A particle in a floor plan of nine rectangles

· A B ·
C D E F
G H I ·

The columns are 2, 2, 4 and 2 wide, and the rows, from the top, 2, 4 and 1 high. Bound the lowest eigenvalue λ of the continuum −∇² in the lettered region, with ψ = 0 on its walls. How is the kinetic energy shared between the directions?

Bounds, including the ranges in percent, are rounded outwards (lower ones down, upper ones up). Gaps and those ranges come from the printed bounds.

Enlarging the region lowers λ, so the enclosing 10×7 box gives λ ≥ π²(1/100 + 1/49) ≥ 0.3001. Rounding it into a disc of the same area 60 also lowers it (Faber–Krahn), so λ ≥ 2.4048²π/60 ≥ 0.3028. Along a wall-to-wall chord of length ℓ, the kinetic energy is at least π²/ℓ² per unit probability. Summed over the axis-parallel chords through a point, 1/ℓ² is 1/100 + 1/49 = 149/4900 in D and E; 1/64 + 1/49 = 113/3136 in H and I; 1/49 + 1/36 = 85/1764 in A and B; 1/100 + 1/25 = 1/20 in C; 1/64 + 1/25 = 89/1600 in G; 1/100 + 1/16 = 29/400 in F. So λ ≥ 149π²/4900 ≥ 0.3001.

The inscribed 6×7 rectangle ABDEHI gives λ ≤ 85π²/1764 ≤ 0.4756. A better trial state mixes the normalized ground states of three rectangles, each extended by zero: u₁ on ABDEHI (6×7, level 0.4756), u₂ on CDEGHI (8×5, level 0.5490) and u₃ on CDEF (10×4, level 0.7156). Where they overlap, (∫uᵢuⱼ, ∫∇uᵢ·∇uⱼ) is (0.765, 0.273) for u₁u₂; (0.786, 0.237) for u₁u₃; (0.864, 0.427) for u₂u₃. These are rounded to the safe side, and ψ = 10u₁ + 3u₂ + 3u₃ has ∫ψ² ≥ 226.612 and ∫|∇ψ|² ≤ 97.2274, so λ ≤ 0.4291.

Hersch's method gives each shared edge its own number p, and adds p∫ψ² over that edge to the energy on one side and −p∫ψ² on the other, which changes nothing in total. Each rectangle then separates into intervals with these Robin coefficients at their ends (∞ at walls), and λ is at least the lowest rectangle's level. The table gives each interval's two coefficients and its ground state, with rounded constants and coordinates measured within the rectangle, and adds up the exact levels, each rounded down.

rectangle | x ends: ground state | y ends: ground state | level ≥
A | (∞, −0.21): sin(0.623x) | (−0.53, ∞): sinh(0.213(2−y)) | 0.387 − 0.046 = 0.341
B | (0.21, ∞): sin(0.493(4−x)) | (−0.43, ∞): sin(0.320(2−y)) | 0.243 + 0.102 = 0.345
C | (∞, −0.54): sinh(0.247x) | (0.98, ∞): sin(0.641(4−y)) | −0.061 + 0.410 = 0.349
D | (0.54, −0.12): sin(0.336x + 0.56) | (0.88, 0.53): sin(0.478y + 0.50) | 0.112 + 0.228 = 0.340
E | (0.12, 0.67): sin(0.353(4−x) + 0.49) | (0.96, 0.43): sin(0.466y + 0.45) | 0.124 + 0.217 = 0.341
F | (−0.67, ∞): sinh(0.523(2−x)) | (∞, ∞): sin(πy/4) | −0.274 + 0.616 = 0.342
G | (∞, −0.28): sin(0.550x) | (∞, −0.98): sin(0.244y) | 0.302 + 0.059 = 0.361
H | (0.28, −0.19): sinh(0.0880x + 0.33) | (∞, −0.88): sin(0.593y) | −0.008 + 0.351 = 0.343
I | (0.19, ∞): sin(0.486(4−x)) | (∞, −0.96): sin(0.345y) | 0.236 + 0.119 = 0.355

Hence λ ≥ 0.340, set by D. Subdividing tightens this. Each row below uses the optimal p on its grid for the lower bound, and Rayleigh–Ritz with piecewise biquadratic functions for the upper one. Graded parts grow as 1:3:5:… from both ends.

parts per side | numbers p | functions | lower | upper | gap/upper | time
1 | 11 | 23 | 0.342 | 0.365 | 6.3% | 9 ms
2 equal | 58 | 117 | 0.347 | 0.362 | 4.1% | 20 ms
4 equal | 260 | 521 | 0.3526 | 0.3599 | 2.0% | 30 ms
8 equal | 1096 | 2193 | 0.3559 | 0.3593 | 0.95% | 0.1 s
8 graded | 1096 | 2193 | 0.3573 | 0.3590 | 0.47% | 0.1 s
16 graded | 4496 | 8993 | 0.35840 | 0.35885 | 0.13% | 0.6 s

The certificate's 0.340 closes 66% of the gap between Faber–Krahn's 0.3028 and the upper bound 0.35885.

Let T be the ground state's kinetic energy along the x axis. Multiplying that term by t is the same as dividing lengths along the axis by √t, and the new level is at most 0.35885 + (t − 1)T.

t | lower | upper | hence
0.25 | 0.25034 | 0.25060 | T ≤ 0.145
0.64 | 0.30931 | 0.30986 | T ≤ 0.138
0.81 | 0.33277 | 0.33343 | T ≤ 0.138
1.21 | 0.38531 | 0.38617 | T ≥ 0.126
1.44 | 0.41437 | 0.41532 | T ≥ 0.126
4 | 0.7127 | 0.7144 | T ≥ 0.117

With 0.35840 ≤ λ ≤ 0.35885, T is 35% to 39% of λ along x (the best trial state has 36.7%).